Weighted clusters for the transverse-field Ising antiferromagnet on the line graph of the sodalite net, J = (1, 1), h = 3

Spins 1/2 with Pauli matrices X, Y, Z sit on the infinite line graph of the sodalite net (a site on each of its bonds, with two sites joined if those bonds meet). Its 3D cell has twelve sites (A1 to A12), and A6(1,0,0) is A6 shifted by (1,0,0) cells. Each cell's 36 bonds form two symmetry classes:
class 1, J₁ = 1: A1–A3, A1–A5, A1–A6, A1–A10, A2–A3, A2–A7, A2–A10, A2–A11, A3–A6(1,0,0), A3–A7(0,−1,0), A4–A7, A4–A8, A4–A9, A4–A11, A5–A9(0,−1,0), A5–A10(0,0,1), A5–A12, A6–A8(−1,−1,−1), A6–A12, A7–A8(0,0,−1), A8–A12, A9–A11(−1,0,0), A9–A12, A10–A11(−1,−1,−1) (making a connected net)
class 2, J₂ = 1: A1–A2, A1–A12, A2–A4, A3–A8(0,−1,−1), A3–A10, A4–A12, A5–A6, A5–A11(−1,−1,0), A6–A7(−1,−1,0), A7–A11, A8–A9, A9–A10(0,1,1) (making squares)
H = Σ J ZᵢZⱼ − h Σ Xᵢ counts each bond once, with h = 3. Bound the ground-state energy per site, e.

Bounds are rounded outwards (lower ones down, upper ones up), and a tiny safety margin can shift even round values. Unless stated otherwise, gaps and percentages come from the printed numbers.

Let z₁, z₂ be the means of ⟨ZZ⟩ over each class and x that of ⟨X⟩ over the sites. Then e = 2z₁ + z₂ − 3x. A site's X term anticommutes with its half of its bonds, of norm 3. Their squares add, so e ≥ −√(3² + 3²) ≥ −4.2427.

Any state bounds e from above. These repeat a unit along the given cell vectors, perhaps with commuting or disjoint gates on top, so that interval arithmetic can evaluate them on the infinite lattice.
optimized unit | repeated by | e ≤
twelve unentangled spins | (1,0,0) (0,1,0) (0,0,1) | −3 + 10⁻⁶
twelve spins with 36 commuting gates exp(−iθSᶻSᶻ), one a bond, in local axes | (1,0,0) (0,1,0) (0,0,1) | −3.1810
two 12-site clusters | (1,1,2) (1,0,0) (0,1,0) | −3.1251
two 12-site clusters joined by four 4-site gates | (1,1,2) (1,0,0) (0,1,0) | −3.1850

For Anderson's cluster bound, spread one cell's total couplings, 24 for z₁, 12 for z₂ and −36 for x, over the matching terms in a cluster, to make an operator W. Averaged over its symmetry copies, ⟨W⟩ = 12e in the ground state, so e ≥ λ/12 for its lowest eigenvalue λ. The weights can be tuned, and other terms added with weights that cancel over equivalent places, since neither changes that average. These are six of 50 clusters tried with tuned weights, each the best trade-off of bound and simplicity in its size range, except IV, picked as a weaker contrast:
I, A1 with four of its six neighbours: A1, A2, A3, A10, A5
II, A1 with its six neighbours: A1, A2, A12, A3, A5, A6, A10
III, A1 with its six neighbours and one further site: A1, A2, A12, A4, A3, A5, A6, A10
IV, a class-2 bond with six of its eight neighbours: A1, A2, A4, A12, A5, A6, A7, A11
V, a class-2 bond with its eight neighbours: A1, A2, A3, A10, A4, A12, A5, A6, A7, A11
VI, a class-2 square with its eight neighbours: A1, A2, A4, A12, A3, A5, A6, A7, A8, A9, A10, A11

The table has certified lower bounds on e, with the number of free weights in brackets. The gap is from a row's best bound to the best trial state's energy, relative to that energy's magnitude, 3.1850.
cluster | sites | bonds by class | equal weights | tuned weights | added pair terms | added three-site terms | gap | seconds
I | 5 | 5+2 | −3.3487 | −3.2822 (9) | −3.2463 (19) | −3.2457 (46) | 1.9% | 0.2
II | 7 | 8+4 | −3.2750 | −3.2239 (4) | −3.2023 (8) | −3.2021 (20) | 0.54% | 0.6
III | 8 | 8+6 | −3.3120 | −3.2222 (6) | −3.2023 (18) | −3.2020 (63) | 0.53% | 2
IV | 8 | 8+6 | −3.3113 | −3.2830 (3) | −3.2340 (7) | −3.2336 (14) | 1.5% | 2
V | 10 | 12+7 | −3.2684 | −3.2085 (9) | −3.1998 (27) | −3.1997 (146) | 0.46% | 44
VI | 12 | 16+8 | −3.2506 | −3.2047 (2) | −3.1997 (4) | not run | 0.46% | 3
On V, tuned weights close 72% of the gap from −3.2684, added pair terms 10% and added three-site terms 0.12%. The 7 sites of II beat the 8 of IV by 0.0315.

Number the sites of V from 1 to 10. Each row's terms share its weight evenly.
for | terms | equal weight | mean in a ground state of that W | tuned weight
z₁ | 1–3, 1–4, 2–3, 2–4 | 8 | −0.169 | 12.9
z₁ | 1–7, 1–8, 2–9, 2–10 | 8 | −0.169 | 9.5
z₁ | 5–9, 5–10, 6–7, 6–8 | 8 | −0.167 | 1.6
z₂ | 1–2 | 12/7 | −0.102 | 5
z₂ | 1–6, 2–5 | 24/7 | −0.102 | 4.6
z₂ | 3–4 | 12/7 | −0.090 | 1.6
z₂ | 5–6 | 12/7 | −0.252 | 0
z₂ | 7–8, 9–10 | 24/7 | −0.090 | 0.8
x | 1, 2 | −7.2 | 0.908 | −31.9
x | 3, 4 | −7.2 | 0.953 | −3.8
x | 5, 6 | −7.2 | 0.923 | −0.1
x | 7, 8, 9, 10 | −14.4 | 0.953 | −0.2
Equal weights let z₂ be −0.252 on 5–6 but −0.090 on the equivalent 3–4. Tuning gives these two terms the weights 0 and 1.6, and both means become −0.117 in a mixture of the tuned W's lowest states. With these rounded weights, interval Cholesky factorization proves W ≥ −38.5060, so e ≥ −3.2089. The table's −3.2085 comes from a separate certificate, with the weights tuned to seven decimals.

That optimum still tells apart operators that the lattice makes equivalent. Added terms equalize the sets (a) and (b) in turn, each the best of up to four tried, using six of the 18 further free weights.
set | added terms | mean just before its turn | weight
(a) | Y₁Y₂ | 0.134 | −1.46
(a) | Y₁Y₆, Y₂Y₅ | 0.127 | 0.66
(a) | Y₃Y₄ | 0.195 | 1.37
(a) | Y₅Y₆ | 0.155 | −0.74
(a) | Y₇Y₈, Y₉Y₁₀ | 0.195 | 0.17
(b) | Y₁Y₉, Y₁Y₁₀, Y₂Y₇, Y₂Y₈ | −0.009 | 0.46
(b) | Y₃Y₅, Y₃Y₆, Y₄Y₆, Y₄Y₅ | −0.050 | −0.8
(b) | Y₅Y₇, Y₅Y₈, Y₆Y₉, Y₆Y₁₀ | 0.065 | 0.34
The twelve earlier weights are now 11.76, 9.82, 2.42, 3.28, 5.59, 2.6, −0.54, 1.07, −30.75, −3.2, −1.68, −0.37. With this rounding, W ≥ −38.4084, so e ≥ −3.2007, a gain of 0.0082. With unrounded weights, the two steps bring 79% and 21% of the gain. The table's −3.1998 comes from a separate certificate, with all 27 free weights tuned to seven decimals.

The best lower bound is the table's entry for V with added three-site terms, whose certificate isn't printed. So −3.1997 ≤ e ≤ −3.1850, which is 0.1850 to 0.1997 below the unentangled state's −3. Diagonalizing 12 sites with periods (1,0,0) (0,1,0) (0,0,1) gives an uncertified −3.1840, which the upper bound rules out for the infinite lattice.
uncertified mean | optimum of cluster V | best trial state | difference × coefficient in e
z₁ | −0.1236 | −0.1062 | 0.0348
z₂ | −0.1064 | −0.1086 | −0.0022
x | 0.9486 | 0.9547 | −0.0183
The last column adds up to 0.0143, which differs from cluster V's gap of 0.0147 owing to rounding.

Retuning cluster V, without added terms, at other values of h gives these bounds, beside its uncertified means:
h | e ≥ | z₁ | z₂ | x
0 | −1.0001 | −0.42 | −0.16 | 0.00
1 | −1.4309 | −0.23 | −0.22 | 0.76
2 | −2.2808 | −0.16 | −0.15 | 0.90
4 | −4.1651 | −0.10 | −0.10 | 0.97
5 | −5.1363 | −0.09 | −0.08 | 0.98
7 | −7.1007 | −0.07 | −0.06 | 0.99
Used as a trial state at another h, the original ground state has energy e + (−x)(h − 3), which can't be below that row's bound. Since e ≤ −3.1850, h = 5 gives x ≤ (−5.1363 + 3.1850)/(−2) ≤ 0.976 and h = 2 gives x ≥ (−2.2808 + 3.1850)/1 ≥ 0.904.